The hyperfine ground state of a colour centre with 16 nuclei

A spin 3/2, S₁, has H = Σ A S₁·I (model values, MHz) with 1 × ¹⁴N (I = 1, A = 60), 2 × ¹³C (I = 1/2, A = 30), 3 × ¹³C (I = 1/2, A = 10), 3 × ¹³C (I = 1/2, A = 4), 3 × ¹³C (I = 1/2, A = 2), 1 × ¹³C (I = 1/2, A = 1) and 3 × ¹³C (I = 1/2, A = −5). Bound the lowest energy E₀.

Bounds are rounded outwards (lower ones down, upper ones up), term by term in the sums for δ. Errors come from the printed bounds.

E₀ is at least the sum of the minima of H's parts, and for spins a ≤ b a dot product lies between −a(b+1) and ab. Nucleus by nucleus, E₀ ≥ −60×1×(3/2 + 1) − 2×30×(1/2)×(3/2 + 1) − 3×10×(1/2)×(3/2 + 1) − 3×4×(1/2)×(3/2 + 1) − 3×2×(1/2)×(3/2 + 1) − 1×(1/2)×(3/2 + 1) − 3×5×(3/2)×(1/2) = −297.5.

Call the groups' total spins S₂ to S₈. A star of bonds has no sign problem, so by Perron–Frobenius the ground state has each at its largest size, K = 1 for S₂, 2×1/2 = 1 for S₃, 3×1/2 = 3/2 for S₄, 3×1/2 = 3/2 for S₅, 3×1/2 = 3/2 for S₆, 1/2 for S₇ and 3×1/2 = 3/2 for S₈. Lieb–Mattis gives its total spin, S = |1 + 1 + 3/2 + 3/2 + 3/2 + 1/2 − 3/2 − 3/2| = 4. The collinear state gives E₀ ≤ −(3/2)×(60×1 + 30×1 + 10×3/2 + 4×3/2 + 2×3/2 + 1×1/2 + 5×3/2) = −183, and group by group E₀ ≥ −60×1×(3/2 + 1) − 30×1×(3/2 + 1) − 10×(3/2)×(3/2 + 1) − 4×(3/2)×(3/2 + 1) − 2×(3/2)×(3/2 + 1) − 1×(1/2)×(3/2 + 1) − 5×(3/2)×(3/2) = −297.5.

Slice the couplings into nested layers, each with one coupling to a sum of spins S(…):
  30 S₁·S₂ ≥ −30×1×(3/2 + 1) = −75
  20 S₁·S(2,3) ≥ −20×(3/2)×(2 + 1) = −90
  6 S₁·S(2,3,4) ≥ −6×(3/2)×(7/2 + 1) = −40.5
  2 S₁·S(2,3,4,5) ≥ −2×(3/2)×(5 + 1) = −18
  S₁·S(2…6) ≥ −1×(3/2)×(13/2 + 1) = −11.25
  S₁·S(2…7) ≥ −1×(3/2)×(7 + 1) = −12
  −5 S₁·S₈ ≥ −5×(3/2)×(3/2) = −11.25
So E₀ ≥ −258.

The negative couplings give at least −11.25, and the positive ones can be treated better. Split S₁ into 3 spins 1/2, and minimize each alone. For spin 1/2 and A > 0 the ground state has every group up and the central spin down, mixed with single flip-flops. Its energy is −ΣAK/2 − δ, where the secular equation reads δ = Σ A²K/(2ΣAK + 2δ − A). Here 2ΣAK = 229 and A²K = 60²×1 = 3600, 30²×1 = 900, 10²×3/2 = 150, 4²×3/2 = 24, 2²×3/2 = 6, 1²×1/2 = 0.5. The right side falls with δ, so upper and lower bounds alternate, starting from half the largest A:
  δ ≤ 30 gives δ ≥ 3600/229 + 900/259 + 150/279 + 24/285 + 6/287 + 0.5/288 ≥ 15.72 + 3.47 + 0.53 + 0.08 + 0.02 + 0.001 = 19.821
  δ ≥ 19.821 gives δ ≤ 3600/208.642 + 900/238.642 + 150/258.642 + 24/264.642 + 6/266.642 + 0.5/267.642 ≤ 17.26 + 3.78 + 0.58 + 0.1 + 0.03 + 0.002 = 21.752
  δ ≤ 21.752 gives δ ≥ 3600/212.504 + 900/242.504 + 150/262.504 + 24/268.504 + 6/270.504 + 0.5/271.504 ≥ 16.94 + 3.711 + 0.571 + 0.089 + 0.022 + 0.001 = 21.334
  δ ≥ 21.334 gives δ ≤ 3600/211.668 + 900/241.668 + 150/261.668 + 24/267.668 + 6/269.668 + 0.5/270.668 ≤ 17.008 + 3.725 + 0.574 + 0.09 + 0.023 + 0.002 = 21.422
So E₀ ≥ −11.25 − 3×(229/4 + 21.422) = −247.266.

From above, couple spins of sizes a and b to c (a ⊗ b → c), step by step. In a coupled state Sᵢ acts as gᵢS(X) (projection theorem), with g = 1 at first. Joining X to Y adds the energy G times the product S(X)·S(Y), where G = Σ A gᵢgⱼ over the bonds between them:
  Align S(1,8) to 3: g = 1/2, inner bonds −5×2.25 = −11.25.
  Align S(2,3) to 2: g = 1/2.
  Align S(4,5) to 3: g = 1/2.
  Align S(6,7) to 2: g = 1/4 for spin 1/2 and 3/4 for spin 3/2.
  S(1,8) with S(2,3), 3 ⊗ 2 → 1: product (2 − 12 − 6)/2 = −8, G = 60×(1/2)×(1/2) + 30×(1/2)×(1/2) = 22.5, energy −180; g scales by (12 − 8)/2 = 2 and −1.
  S(1,2,3,8) with S(4,5), 1 ⊗ 3 → 2: product (6 − 2 − 12)/2 = −4, G = 10×(1/2) + 4×(1/2) = 7, energy −28; g scales by (2 − 4)/6 = −1/3 and 4/3.
  S(1…5,8) with S(6,7), 2 ⊗ 2 → 4: product (20 − 6 − 6)/2 = 4, G = 2×(−1/3)×(3/4) + 1×(−1/3)×(1/4) = −7/12, energy −7/3.
So E₀ ≤ −11.25 − 180 − 28 − 7/3 = −2659/12, with S = 4.

Diagonalizing 988 states certifies −236.73 ≤ E₀ ≤ −236.72 MHz. Measured from the upper end, and relative to the 53.72 that it gains below the collinear state, the errors are 113% for nuclei, 113% for groups, 40% for layers, 20% for δ and 28% for the coupled state. At total Sᶻ = 4, ⟨Sᶻ⟩ ≈ −0.888 for S₁, 0.601 for S₂, 0.744 for S₃, 1.319 for S₄, 1.415 for S₅, 1.463 for S₆, 0.496 for S₇ and −1.150 for S₈.